Band minimum with Rashba spin–orbit coupling, in a rectangular lattice with plane group pg

A spin-½ particle in the infinite plane has H = p² + 0.8 p₁σy − 0.8 p₂σx + V, where p₁ and p₂ are the components of −i∇ along ∇x and across it (on the side of ∇y), and

V = −0.3 C₁ + 0.3 C₂ + 0.2 C₃
C₁ = cos x
C₂ = sin x sin y
C₃ = sin 2y

The coordinates are the phases bᵢ·r of the cell's reciprocal basis, so ∇² = ∂x² + 1.5∂y², with energies in units of ħ²b₁²/2m. Reciprocal vectors G = (h, j) have integer entries, and |G|² = h² + 1.5j². Bound its least energy E₁ over all Bloch vectors.

Bounds are rounded outwards (lower ones down, upper ones up), and squared distances are rounded up. Percentages come from the printed numbers.

Term by term V ≥ −(0.3×1 + 0.3×1 + 0.2×1) = −0.8, and subdividing the cell proves V ≥ v = −0.577. First bound E₀, the least energy of p² + V, whose eigenfunction is positive and so fully symmetric.

function | t = p² | mean square
f₁ = 1 | 0 | 1
f₂ = cos x | 1 | 1/2
f₃ = sin x sin y | 2.5 | 1/4
f₄ = cos 2x | 4 | 1/2
f₅ = sin 2x sin y | 5.5 | 1/4
f₆ = sin 2y | 6 | 1/2
f₇ = cos x sin 2y | 7 | 1/4

C₁f₁ = f₂
C₂f₁ = f₃
C₃f₁ = f₆
Vf₁ = −0.3 f₂ + 0.3 f₃ + 0.2 f₆
C₁f₂ = (1/2) f₁ + (1/2) f₄
C₂f₂ = (1/2) f₅
C₃f₂ = f₇
Vf₂ = −0.15 f₁ − 0.15 f₄ + 0.15 f₅ + 0.2 f₇

Orthogonal to f₁ and f₂, p² + V ≥ t + v ≥ 2.5 − 0.577 = 1.923. So E = −0.059 is a lower bound if the Schur complement of p² + V − E on f₁ and f₂ is nonnegative. Each other function lowers that by at most the product of its couplings over t + v − E, which leaves [[a, b], [b, c]], with
a = 0.059 − 0.0225/1.982 − 0.02/5.482 ≥ 0.0439
c = 0.5295 − 0.01125/3.482 − 0.005625/4.982 − 0.01/6.482 ≥ 0.5235
b = −0.15
As a > 0 and ac ≥ b², E₀ ≥ −0.059. From above, f₁ + u f₂ has energy (−0.3 u + 0.5 u²)/(1 + 0.5 u²), and u = 0.29 gives E₀ ≤ −0.043. More functions give −0.0553 ≤ E₀ ≤ −0.0552.

Without V the least energy is min [p² − 0.8 |p|] = −0.16, so E₁ ≥ −0.737. Multiplying the minimizing spinor plane wave by that eigenfunction gives E₁ ≤ E₀ − 0.16 ≤ −0.215. Completing squares, H = (p₁ + 0.4σy)² + (p₂ − 0.4σx)² − 0.32 + V. A gauge field, even a matrix one, can't bring the kinetic energy below that of the spinor's modulus, so this diamagnetic inequality gives E₁ ≥ E₀ − 0.32 ≥ −0.376. Or give a share s of p² to the spin terms and the rest to V, and add the two parts' least energies. These rows include the best of s = 0.1, 0.2, …, 0.9:

s | spin part ≥ | lattice part ≥ | E₁ ≥
0.5 | −0.320 | −0.102 | −0.422
0.7 | −0.229 | −0.147 | −0.376
0.9 | −0.178 | −0.256 | −0.434

V's symmetries, with the spin turned to match, and time reversal leave 1/4 of the zone, a quadrilateral with corners Γ = (0, 0), X = (1/2, 0), Y = (0, 1/2) and S = (1/2, 1/2). Keep 82 spinor waves, and use H ≥ p² − 0.8 |p| − 0.577 on the rest, with |p| ≥ |G| − max |k|, in a Schur complement at energy 0.7, to get a lower matrix. Cut the domain into cells, and let μ be the lower matrix's least eigenvalue at k, which is at most the lowest band there. For any point c, μ − |k − c|² is concave in k, so its least value at the corners bounds the whole cell. With rounded entries, eight triangles give E₁ ≥ −0.269:

corners | μ there | c | squared distance to c | least difference
Γ, Y, (1/4, 1/4) | −0.107, −0.191, −0.244 | (0.13, 0.31) | 0.162, 0.072, 0.020 | −0.269
Γ, (1/4, 0), (1/4, 1/4) | −0.107, −0.199, −0.244 | (0.25, 0.18) | 0.112, 0.049, 0.008 | −0.252
(1/4, 0), (3/8, 1/8), (1/4, 1/4) | −0.199, −0.238, −0.244 | (0.28, 0.18) | 0.050, 0.014, 0.009 | −0.253
(1/4, 0), X, (3/8, 1/8) | −0.199, −0.210, −0.238 | (0.39, 0.11) | 0.038, 0.031, 0.001 | −0.241
(1/4, 1/4), Y, S | −0.244, −0.191, −0.158 | (0.22, 0.37) | 0.023, 0.074, 0.104 | −0.267
(1/4, 1/4), (3/8, 1/8), (1/2, 1/4) | −0.244, −0.238, −0.248 | (0.38, 0.25) | 0.017, 0.024, 0.015 | −0.263
(1/4, 1/4), (1/2, 1/4), S | −0.244, −0.248, −0.158 | (0.38, 0.26) | 0.018, 0.015, 0.101 | −0.263
(3/8, 1/8), X, (1/2, 1/4) | −0.238, −0.210, −0.248 | (0.5, 0.18) | 0.021, 0.049, 0.008 | −0.259

Ritz's value at about (0.500, 0.215), found by the bisection below, gives E₁ ≤ −0.248383. The slack is the distance to the best upper bound, as a share of E₀ − E₁ ≈ 0.193. Now bisect the worst cell repeatedly, each half keeping its parent's bound if that is better. Here the corner values and distances aren't rounded.

method | E₁ ≥ | slack | time
diamagnetic | −0.376 | 66% | –
sharing, s = 0.7 | −0.376 | 66% | –
two triangles | −0.301 | 27% | 8 ms
eight triangles | −0.265 | 8.6% | 47 ms
30 triangles | −0.2501 | 0.89% | 0.2 s
120 triangles | −0.248388 | 0.0026% | 0.8 s

So −0.248388 ≤ E₁ ≤ −0.248383. At Γ the band is at least −0.107, so the minimum isn't there. The spin terms gain between 1.20 and 1.21 times what they do without V. At other couplings:

spin–orbit terms times | E₀ − E₁ | without V | a near-best k
0.5 | [0.046, 0.047] | 0.040 | (0.004, 0.16)
1 | [0.193, 0.194] | 0.160 | (0.50, 0.21)
1.5 | [0.441, 0.442] | 0.360 | (0.50, 0.36)